BC₃²²⁺ as a chain of two pairs, lowest π state: a lower bound from the local energy of a combination of Slater functions

An electron moves around these fixed nuclei, with positions (x, y, z) in bohr:
  1: charge 5 at (0, 0, −3.52)
  2: charge 6 at (0, 0, −1.72)
  3: charge 6 at (0, 0, 0.98)
  4: charge 6 at (0, 0, 2.78)
E is the lowest level that is odd in x. In atomic units, without the constant repulsion between the nuclei, H = −∇²/2 + V, where V is the sum over the nuclei of −(charge)/(distance from the nucleus). The lowest such state is χ = x times a positive function, as it has no nodes beyond those that its symmetry forces. Since ∇²χ = 0, ∇²(χf) = χΔf, where Δf = ∇²f + 2∇χ·∇f/χ.
A variational calculation with many Gaussians gives E ≈ −11.02 (computed). The task is to prove a lower bound without a basis set.

Terms that are alike share a coefficient, and are written as sums:
  Σ is over all the nuclei
  Σ_A is over nucleus 1
  Σ_B is over nucleus 2
  Σ_C is over nucleus 3
  Σ_D is over nucleus 4
  Σ_K is over the pair (1, 2), 1.8 apart
  Σ_L is over the pair (3, 4), 1.8 apart
  Σ_M is over the pair (2, 3), 2.7 apart
Inside a sum, a is the electron's distance from the first nucleus and b from the second. So |∇a| = 1 and Δa = 4/a, and c = ∇a·∇b is the cosine of the angle between the directions to the two nuclei. Also r² = x² + y² + z².

For a positive function P, which may have cusps but no kink across a surface, the local energy of φ = χP is
  W = Hφ/φ = V − ΔP/(2P).
For any state ψ of this symmetry, integration by parts gives ⟨ψ|H − W|ψ⟩ = ∫|∇ψ − ψ∇φ/φ|²/2 ≥ 0, so E ≥ inf W (Barta's inequality). If P is a linear combination of fixed functions, W ≥ a given bound is one linear constraint on the coefficients for each point, so the best bound comes from linear programs, and needs no integrals. Only a few constraints are active. Adding a multiple of f to P changes W at the rate ((V − W)f − Δf/2)/P. The sum of these rates, weighted by the active constraints' Lagrange multipliers, is the rate at which the best bound starts to change, so it gives the coefficient's sign. The exception is an f that outgrows P far away, as a negative coefficient would then make P negative. Limits are for ε → 0⁺. Where W diverges, the constraint is that its leading coefficient is not negative, and the rates are those of that coefficient. The rates use the printed coefficients. Multipliers and optimized values are only computed. The multipliers add up to 1, apart from those where W diverges, and negligible ones are left out. “Proved” means that P > 0 and W ≥ the bound were verified for all configurations by interval arithmetic on boxes, with 1/r as a coordinate far away, and with each pole bounded through its coefficient. Proved bounds are rounded down, and the gaps and their percentages come from the bounds and E as printed.

Far away, W tends to −k²/2 if P falls off as exp(−kr), so the bound can only approach E if k ≤ √(−2E) ≈ 4.69. Start with equal orbitals on all the nuclei, P = Σ(exp(−4.4a)). At a nucleus, W has a pole with coefficient 8.8/P minus the charge. For one nucleus of each kind:
  nucleus 1: P ≈ 1.000, coefficient 3.800
  nucleus 2: P ≈ 1.000, coefficient 2.800
  nucleus 3: P ≈ 1.000, coefficient 2.800
  nucleus 4: P ≈ 1.000, coefficient 2.800
No pole is negative, and E ≥ −15.9 is proved, which leaves a gap of 4.9 to the computed E. W is lowest at (0, 0, 1.9), 0.88 from nucleus 4, which is constraint (1).

Each new term comes from a scan of simple ones, with exponents and constants sized from the variational calculation. Every candidate in turn is added, with all the coefficients roughly optimized, and is set aside if that fails or makes them very large. One of the rest is picked by how close its bound comes to the computed E, with a penalty for a long formula. The other candidates shown are sampled afterwards, favouring those that gain, but leaving out any that beat it or nearly tie. Pairs of the candidates shown are tried too, though some may be skipped. A pair is kept only if it looks clearly better than those tried that include the term picked and have no tiny coefficient. The search also tries dropping a term that it added earlier. These tries are reported only when they are adopted.

Round 1. About 120 candidates are tried for a term βf, including these:
  f = Σ_L(exp(−4.4a − 2.2b)), Δf = Σ_L((−17.6/a − 8.8/b + 4.84(5 + 4c)) exp(−4.4a − 2.2b)).
  f = Σ_C(a² exp(−4.4a)), Δf = Σ_C((10 − 35.2a + 19.36a²) exp(−4.4a)). It outgrows P far away, so β ≥ 0.
  f = Σ_C(exp(−4.4a)), Δf = Σ_C((19.36 − 17.6/a) exp(−4.4a)).
  f = Σ_K((b² − a²) exp(−6b)), Δf = Σ_K((24a²/b − 48b − 36a² + 24ac + 36b²) exp(−6b)).
With all the coefficients optimized again:
  f | rate at (1) | best β | bound
  Σ_L(exp(−4.4a − 2.2b)) | 0.79 | 0.35 | −15.5
  Σ_C(a² exp(−4.4a)) | 1.3 | 0.94 | −14.9
  Σ_C(exp(−4.4a)) | −0.11 | no gain (meaning under about 1% of what is left to gain)
  Σ_K((b² − a²) exp(−6b)) | 0.0000021 | no gain
Keep Σ_C(a² exp(−4.4a)), so that P = Σ(exp(−4.4a)) + β Σ_C(a² exp(−4.4a)).
With β = 0.9, E ≥ −15 is proved, which leaves a gap of 4.0.
At the optimum, the active constraint is:
  (1) (0, 0, −2.6), 0.88 from nucleus 2: multiplier 1

Round 2. About 120 candidates are tried for a term γf, including these:
  f = Σ_M((a − b)² exp(−2.2a − 2.2b)), Δf = Σ_M((8(a − b)/a − 8.8(a − b)²/a − 8(a − b)/b − 8.8(a − b)²/b + 4(1 − c) + 9.68(1 + c)(a − b)²) exp(−2.2a − 2.2b)).
  f = Σ_B(a² exp(−4.4a)), Δf = Σ_B((10 − 35.2a + 19.36a²) exp(−4.4a)).
  f = Σ_M(exp(−4.4a − 2.2b)), Δf = Σ_M((−17.6/a − 8.8/b + 4.84(5 + 4c)) exp(−4.4a − 2.2b)).
With all the coefficients optimized again:
  f | rate at (1) | best γ | bound
  Σ_M((a − b)² exp(−2.2a − 2.2b)) | −0.024 | −2.0 | −14.9
  Σ_B(a² exp(−4.4a)) | 1.6 | 0.48 | −14.3
  Σ_M(exp(−4.4a − 2.2b)) | −0.0022 | no gain
Keep Σ_B(a² exp(−4.4a)), so that P = Σ(exp(−4.4a)) + β Σ_C(a² exp(−4.4a)) + γ Σ_B(a² exp(−4.4a)).
With γ = 0.5 and β = 3, E ≥ −14.4 is proved, which leaves a gap of 3.4.

Round 3. About 120 candidates are tried for a term δf, including these:
  f = Σ_L(exp(−2.2a − 4.4b)), Δf = Σ_L((−8.8/a − 17.6/b + 4.84(5 + 4c)) exp(−2.2a − 4.4b)).
  f = Σ_C(a exp(−6a)), Δf = Σ_C((4/a − 36 + 36a) exp(−6a)).
  f = Σ_K(a exp(−4.4b)), Δf = Σ_K((4/a − 17.6a/b + 19.36a − 8.8c) exp(−4.4b)).
  f = Σ_M(exp(−4.4b)/(2 + a)), Δf = Σ_M((−17.6/(b(2 + a)) + 19.36/(2 + a) − 4/(a(2 + a)²) + 8.8c/(2 + a)² + 2/(2 + a)³) exp(−4.4b)).
  f = Σ_A(exp(−4.4a)), Δf = Σ_A((19.36 − 17.6/a) exp(−4.4a)).
  f = Σ_K(exp(−2.2a − 2.2b)/(a + b)), Δf = Σ_K((−8.8/(a(a + b)) − 8.8/(b(a + b)) + 9.68(1 + c)/(a + b) − 4/(a(a + b)²) − 4/(b(a + b)²) + 8.8(1 + c)/(a + b)² + 4(1 + c)/(a + b)³) exp(−2.2a − 2.2b)).
  f = Σ_D(a³ exp(−4.4a)), Δf = Σ_D((18a − 44a² + 19.36a³) exp(−4.4a)). It outgrows P far away, so δ ≥ 0.
With all the coefficients optimized again:
  f | best δ | bound
  Σ_L(exp(−2.2a − 4.4b)) | 6.6 | −13.2
  Σ_C(a exp(−6a)) | −1.5 | −14.2
  Σ_K(a exp(−4.4b)) | no gain
  Σ_M(exp(−4.4b)/(2 + a)) | −0.94 | −14.3
  Σ_A(exp(−4.4a)) | no gain
  Σ_K(exp(−2.2a − 2.2b)/(a + b)) | no gain
  Σ_D(a³ exp(−4.4a)) | 2.3 | −13.9
Keep Σ_L(exp(−2.2a − 4.4b)), so that P = Σ(exp(−4.4a)) + β Σ_C(a² exp(−4.4a)) + γ Σ_B(a² exp(−4.4a)) + δ Σ_L(exp(−2.2a − 4.4b)).
With δ = 6, γ = 3.4 and β = 2, E ≥ −13.2 is proved, which leaves a gap of 2.2.
At the optimum, the active constraints are:
  (1) (0, 0, −2.75), 0.77 from nucleus 1: multiplier 0.92
  (2) (0, 0, −2), 0.28 from nucleus 2: multiplier 0.08

Round 4. So far k = 4.4. Try other values in P = Σ(exp(−ka)) + β Σ_C(a² exp(−ka)) + γ Σ_B(a² exp(−ka)) + δ Σ_L(exp(−0.5ka − kb)), optimizing the coefficients for each:
  k = 3.3: −12.83
  k = 3.7: −12.84
  k = 4: −12.93
  k = 4.4: −13.19
  k = 4.6: −13.50
Keep k = 3.3, so that P = Σ(exp(−3.3a)) + β Σ_C(a² exp(−3.3a)) + γ Σ_B(a² exp(−3.3a)) + δ Σ_L(exp(−1.65a − 3.3b)).
With δ = 2, γ = 0.9 and β = 0, E ≥ −12.86 is proved, which leaves a gap of 1.8.

Round 5. About 120 candidates are tried for a term ηf, including these:
  f = Σ_K(exp(−3a − 3b)), Δf = Σ_K((−12/a − 12/b + 18 + 18c) exp(−3a − 3b)).
  f = Σ_K(ab exp(−1.65a − 1.65b)), Δf = Σ_K((4a/b + 4b/a − 3.3a(3 + c) − 3.3b(3 + c) + 2c + 5.445ab(1 + c)) exp(−1.65a − 1.65b)).
  f = Σ_K(exp(−3.3a − 1.65b)), Δf = Σ_K((−13.2/a − 6.6/b + 2.7225(5 + 4c)) exp(−3.3a − 1.65b)).
  f = Σ_D(a² exp(−6a)), Δf = Σ_D((10 − 48a + 36a²) exp(−6a)).
  f = Σ_L((a − b)² exp(−1.65a − 1.65b)), Δf = Σ_L((8(a − b)/a − 6.6(a − b)²/a − 8(a − b)/b − 6.6(a − b)²/b + 4(1 − c) + 5.445(1 + c)(a − b)²) exp(−1.65a − 1.65b)).
With all the coefficients optimized again:
  f | best η | bound
  Σ_K(exp(−3a − 3b)) | 4.3 | −12.01
  Σ_K(ab exp(−1.65a − 1.65b)) | 1.3 | −12.77
  Σ_K(exp(−3.3a − 1.65b)) | 9.5 | −12.04
  Σ_D(a² exp(−6a)) | no gain
  Σ_L((a − b)² exp(−1.65a − 1.65b)) | no gain
Keep Σ_K(exp(−3a − 3b)), so that P = Σ(exp(−3.3a)) + β Σ_C(a² exp(−3.3a)) + γ Σ_B(a² exp(−3.3a)) + δ Σ_L(exp(−1.65a − 3.3b)) + η Σ_K(exp(−3a − 3b)).
With η = 4, δ = 10, γ = 0.7 and β = 0.3, E ≥ −12.05 is proved, which leaves a gap of 1.0.

Round 6. About 110 candidates are tried for a term ζf, including these:
  f = Σ_L((b² − a²) exp(−6b)), Δf = Σ_L((24a²/b − 48b − 36a² + 24ac + 36b²) exp(−6b)).
  f = Σ_M(exp(−3.3a − 1.65b)), Δf = Σ_M((−13.2/a − 6.6/b + 2.7225(5 + 4c)) exp(−3.3a − 1.65b)).
  f = Σ_L(exp(−3.3a − 1.65b)), Δf = Σ_L((−13.2/a − 6.6/b + 2.7225(5 + 4c)) exp(−3.3a − 1.65b)).
  f = Σ_L((b² − a²) exp(−15b)), Δf = Σ_L((60a²/b − 120b − 225a² + 60ac + 225b²) exp(−15b)).
With all the coefficients optimized again:
  f | best ζ | bound
  Σ_L((b² − a²) exp(−6b)) | no gain
  Σ_M(exp(−3.3a − 1.65b)) | 4.2 | −11.86
  Σ_L(exp(−3.3a − 1.65b)) | 1.3 | −11.88
  Σ_L((b² − a²) exp(−15b)) | no gain
Keep Σ_M(exp(−3.3a − 1.65b)), so that P = Σ(exp(−3.3a)) + β Σ_C(a² exp(−3.3a)) + γ Σ_B(a² exp(−3.3a)) + δ Σ_L(exp(−1.65a − 3.3b)) + η Σ_K(exp(−3a − 3b)) + ζ Σ_M(exp(−3.3a − 1.65b)).
With ζ = 4, η = 4, δ = 13, γ = 0.02 and β = 0.1, E ≥ −11.88 is proved, which leaves a gap of 0.86.

In all, P = Σ(exp(−3.3a)) + 0.1 Σ_C(a² exp(−3.3a)) + 0.02 Σ_B(a² exp(−3.3a)) + 13 Σ_L(exp(−1.65a − 3.3b)) + 4 Σ_K(exp(−3a − 3b)) + 4 Σ_M(exp(−3.3a − 1.65b))
gives E ≥ −11.88. The gap is 7.8% of the binding energy, −E.